H₄³⁺ as a rectangle: a two-sided bound from Temple's inequality, with the next level bounded by Sturmians

An electron moves around these fixed nuclei, with positions (x, y, z) in bohr:
  1: charge 1 at (0.49, 0.35, 0)
  2: charge 1 at (0.49, −0.35, 0)
  3: charge 1 at (−0.49, 0.35, 0)
  4: charge 1 at (−0.49, −0.35, 0)
E is the ground-state energy. In atomic units, without the constant repulsion between the nuclei, H = −∇²/2 + V, where V is the sum over the nuclei of −(charge)/(distance from the nucleus). Write Δ for ∇².
A variational calculation with many Gaussians gives E ≈ −3.7613 (computed). It guides the search, but the proof does not rely on it. The task is to bound E from both sides, without a basis set. Proved bounds are rounded outwards at each step, and the window comes from the printed bounds.

Let E₁ be the next level among states that are even in x, y and z, as the lowest one is. On these states (H − E)(H − E₁) ≥ 0, as no level lies between. For a trial state with mean ⟨H⟩ < E₁ and variance σ² = ⟨H²⟩ − ⟨H⟩², that gives
  ⟨H⟩ − σ²/(E₁ − ⟨H⟩) ≤ E ≤ ⟨H⟩ (Temple's inequality).
E₁ may be replaced by a proved lower bound that is still above ⟨H⟩, but not by a variational estimate, which is too high. So first bound E₁ from below.

Let T = (k² − ∇²)/2. By the Birman–Schwinger principle, H has as many levels below −k²/2 as −kT⁻¹V has eigenvalues above k. For one nucleus of charge Z, that operator's eigenvalues are Z/n, and its eigenfunctions are the Sturmians of shell n, which are hydrogen-like orbitals that all have the exponent k. Keep the shells n ≤ N on each nucleus, and raise its other eigenvalues to Z/(N + 1). In the inner product ⟨f|T|g⟩, that gives
  −kT⁻¹V ≤ C + F,
where the number C is the sum of Z/(N + 1) over the nuclei, and F is the sum of Z(1/n − 1/(N + 1)) times the projection on each shell that is kept. F has finite rank, so its eigenvalues are those of a small matrix of the Sturmians' overlaps. These are polynomials times exponentials, such as (1 + kR) exp(−kR) for two 1s Sturmians a distance R apart. If C plus F's second largest eigenvalue on these states is at most k, then E₁ ≥ −k²/2. Here are the smallest such k, rounded up, as shells are added:
  N | size of the matrix | C | k | F's two largest eigenvalues | −k²/2, rounded down
  1 | 1 | 2.000 | 2.01 | 1.154 and no other | −2.1
  2 | 4 | 1.333 | 1.69 | 1.902, 0.356 | −1.5
One more step, not shown, raises the bound by less than 5% of its distance from the computed E, so it is not kept. At k = 1.69, the condition was verified in interval arithmetic, which proves E₁ ≥ −1.5.

Terms that are alike share a coefficient, and are written as sums:
  Σ is over all the nuclei
  Σ_K is over the pairs (1, 2) and (3, 4), 0.70 apart
  Σ_L is over the pairs (1, 3) and (2, 4), 0.98 apart
  Σ_M is over the pairs (1, 4) and (2, 3), 1.2 apart
Inside a sum, a is the electron's distance from the first nucleus and b from the second. So |∇a| = 1 and Δa = 2/a, and c = ∇a·∇b is the cosine of the angle between the directions to the two nuclei. Also r² = x² + y² + z².

Now take ψ = P, with P a combination of Slater-like functions, so that Hψ = VP − ΔP/2. The variance is the mean square of Hψ/ψ − ⟨H⟩, the deviation of the local energy. The tables of regions show where that is large, but do not steer the search. Each round scans a fixed list of functions, with exponents and constants sized from the variational calculation, skipping any that are nearly combinations of those in use. Of the candidates that do not raise ⟨H⟩ too far, it keeps the one that gives the least σ². The others shown are sampled afterwards, favouring a low σ² or ⟨H⟩ but leaving out near-ties with the one kept. These rounds are only computed, and the last state is then treated rigorously.

Using the computed E, draw an exponent at random near 0.9√(−2E), and round it. Start with equal orbitals on all the nuclei, P = Σ(exp(−2.6a)).
Then ⟨H⟩ ≈ −3.62 and σ² ≈ 4.5. Temple's correction is about 4.5/2.1 ≈ 2.1.

Round 1. The variance comes from these regions:
  region | probability | share of σ² | mean deviation there
  within 0.3 of a nucleus | 19% | 88% | 2.3
  in between | 74% | 12% | −0.6
  over 1 from every nucleus | 7% | under 0.5% | −0.43
Some of the candidates have these Laplacians:
  f = Σ_M(exp(−0.52a − 2.08b) + exp(−2.08a − 0.52b)), Δf = Σ_M((−1.04/a − 4.16/b + 0.2704(17 + 8c)) exp(−0.52a − 2.08b) + (−4.16/a − 1.04/b + 0.2704(17 + 8c)) exp(−2.08a − 0.52b)).
  f = Σ(exp(−2.6a)/(1 + a)), Δf = Σ((−5.2/(a(1 + a)) + 6.76/(1 + a) − 2/(a(1 + a)²) + 5.2/(1 + a)² + 2/(1 + a)³) exp(−2.6a)).
  f = exp(−2.6√(0.5 + r²)), Δf = (6.76r²/(0.5 + r²) + 2.6r²/((0.5 + r²)√(0.5 + r²)) − 7.8/√(0.5 + r²)) exp(−2.6√(0.5 + r²)).
  f = y² exp(−4√(2 + r²)), Δf = (2 + 16r²y²/(2 + r²) + 4r²y²/((2 + r²)√(2 + r²)) − 28y²/√(2 + r²)) exp(−4√(2 + r²)).
  f = Σ_M((a − b) exp(−2.6a) + (b − a) exp(−2.6b)), Δf = Σ_M((2/a − 2/b − 10.4 + 5.2b/a + 6.76a − 6.76b + 5.2c) exp(−2.6a) + (−2/a + 2/b − 10.4 + 5.2a/b − 6.76a + 6.76b + 5.2c) exp(−2.6b)).
With the coefficients that minimize σ² for each of the 86 candidates, the results include:
  function | its coefficient | ⟨H⟩ | σ²
  Σ_M(exp(−0.52a − 2.08b) + exp(−2.08a − 0.52b)) | −5.1 | −3.745 | 0.112
  Σ(exp(−2.6a)/(1 + a)) | −0.59 | −3.715 | 0.356
  exp(−2.6√(0.5 + r²)) | 11 | −3.754 | 0.119
  y² exp(−4√(2 + r²)) | 400 | −3.368 | 3.38
  Σ_M((a − b) exp(−2.6a) + (b − a) exp(−2.6b)) | 0.45 | −3.748 | 0.108
Keep Σ_M((a − b) exp(−2.6a) + (b − a) exp(−2.6b)). Rounded, P = Σ(exp(−2.6a)) + 0.45 Σ_M((a − b) exp(−2.6a) + (b − a) exp(−2.6b)).
Then ⟨H⟩ ≈ −3.748 and σ² ≈ 0.11. Temple's correction is about 0.11/2.2 ≈ 0.050.

Round 2. The variance comes from these regions:
  region | probability | share of σ² | mean deviation there
  within 0.3 of a nucleus | 16% | 50% | 0.3
  in between | 77% | 47% | −0.04
  over 1 from every nucleus | 7% | 3% | −0.19
Some of the candidates have these Laplacians:
  f = Σ_L((a² − b²) exp(−10a) + (b² − a²) exp(−10b)), Δf = Σ_L((−60a + 20b²/a + 100a² − 100b² + 40bc) exp(−10a) + (20a²/b − 60b − 100a² + 40ac + 100b²) exp(−10b)).
  f = Σ(a exp(−2.6a)), Δf = Σ((2/a − 10.4 + 6.76a) exp(−2.6a)).
  f = Σ_L(ab exp(−2a − 2b)), Δf = Σ_L((2a/b + 2b/a − 8a − 8b + 2c + 8ab − 4ac − 4bc + 8abc) exp(−2a − 2b)).
  f = Σ_K(exp(−2a − 2b)), Δf = Σ_K((−4/a − 4/b + 8 + 8c) exp(−2a − 2b)).
  f = Σ_K((a − b)² exp(−1.3a − 1.3b)), Δf = Σ_K((4(a − b)/a − 2.6(a − b)²/a − 4(a − b)/b − 2.6(a − b)²/b + 4(1 − c) + 3.38(1 + c)(a − b)²) exp(−1.3a − 1.3b)).
With the coefficients that minimize σ² for each of the 84 candidates, the results include:
  function | its coefficient | ⟨H⟩ | σ²
  Σ_L((a² − b²) exp(−10a) + (b² − a²) exp(−10b)) | 0.011 | −3.7496 | 0.103
  Σ(a exp(−2.6a)) | 0.23 | −3.7595 | 0.0176
  Σ_M(exp(−2.6b)/(1 + a) + exp(−2.6a)/(1 + b)) | −0.54 | −3.7607 | 0.0183
  Σ_L(ab exp(−2a − 2b)) | 2.1 | −3.7600 | 0.00719
  Σ_K(exp(−2a − 2b)) | −0.24 | −3.7524 | 0.0846
  Σ_K((a − b)² exp(−1.3a − 1.3b)) | −0.17 | −3.7492 | 0.100
Keep Σ_L(ab exp(−2a − 2b)). Rounded, P = Σ(exp(−2.6a)) + 0.34 Σ_M((a − b) exp(−2.6a) + (b − a) exp(−2.6b)) + 2.1 Σ_L(ab exp(−2a − 2b)).
Then ⟨H⟩ ≈ −3.7600 and σ² ≈ 0.0074. Temple's correction is about 0.0074/2.3 ≈ 0.0032.

Round 3. The variance comes from these regions:
  region | probability | share of σ² | mean deviation there
  within 0.3 of a nucleus | 15% | 18% | 0.05
  in between | 77% | 59% | within ±0.005
  over 1 from every nucleus | 8% | 23% | −0.11
Some of the candidates have these Laplacians:
  f = exp(−2.6√(2 + r²)), Δf = (6.76r²/(2 + r²) + 2.6r²/((2 + r²)√(2 + r²)) − 7.8/√(2 + r²)) exp(−2.6√(2 + r²)).
  f = x² exp(−2.6√(2 + r²))/(2 + r²), Δf = (2/(2 + r²) − 18.2x²/((2 + r²)√(2 + r²)) − 14x²/(2 + r²)² + 6.76r²x²/(2 + r²)² + 13r²x²/((2 + r²)²√(2 + r²)) + 8r²x²/(2 + r²)³) exp(−2.6√(2 + r²)).
  f = Σ_L(b² exp(−2.6a) + a² exp(−2.6b)), Δf = Σ_L((6 − 5.2b²/a + 6.76b² − 10.4bc) exp(−2.6a) + (6 − 5.2a²/b + 6.76a² − 10.4ac) exp(−2.6b)).
  f = Σ_M(ab exp(−2a − 2b)), Δf = Σ_M((2a/b + 2b/a − 8a − 8b + 2c + 8ab − 4ac − 4bc + 8abc) exp(−2a − 2b)).
With the coefficients that minimize σ² for each of the 82 candidates, the results include:
  function | its coefficient | ⟨H⟩ | σ²
  Σ_K((a − b)² exp(−1.3a − 1.3b)) | −0.11 | −3.76040 | 0.00532
  exp(−2.6√(2 + r²)) | 1.7 | −3.76037 | 0.00620
  x² exp(−2.6√(2 + r²))/(2 + r²) | 3.6 | −3.76076 | 0.00492
  Σ_L(b² exp(−2.6a) + a² exp(−2.6b)) | 0.027 | −3.76106 | 0.00318
  Σ_M(ab exp(−2a − 2b)) | 1.2 | −3.76019 | 0.00615
Keep Σ_L(b² exp(−2.6a) + a² exp(−2.6b)). Rounded, P = Σ(exp(−2.6a)) + 0.375 Σ_M((a − b) exp(−2.6a) + (b − a) exp(−2.6b)) + 1.75 Σ_L(ab exp(−2a − 2b)) + 0.03 Σ_L(b² exp(−2.6a) + a² exp(−2.6b)).
Then ⟨H⟩ ≈ −3.7610 and σ² ≈ 0.0033. Temple's correction is about 0.0033/2.3 ≈ 0.0014.
One more round finds a smaller σ², but it is below the search's preset floor on σ², so that state is not kept, and the search stops.

For the last state kept, integration with interval arithmetic on boxes, with separate bounds at the nuclei and far away, gives −3.76112 ≤ ⟨H⟩ ≤ −3.76088 and σ² ≤ 0.00328. Temple's correction is at most 0.00328/2.26 ≤ 0.00146, which proves −3.76258 ≤ E ≤ −3.76088, a window of 0.0017.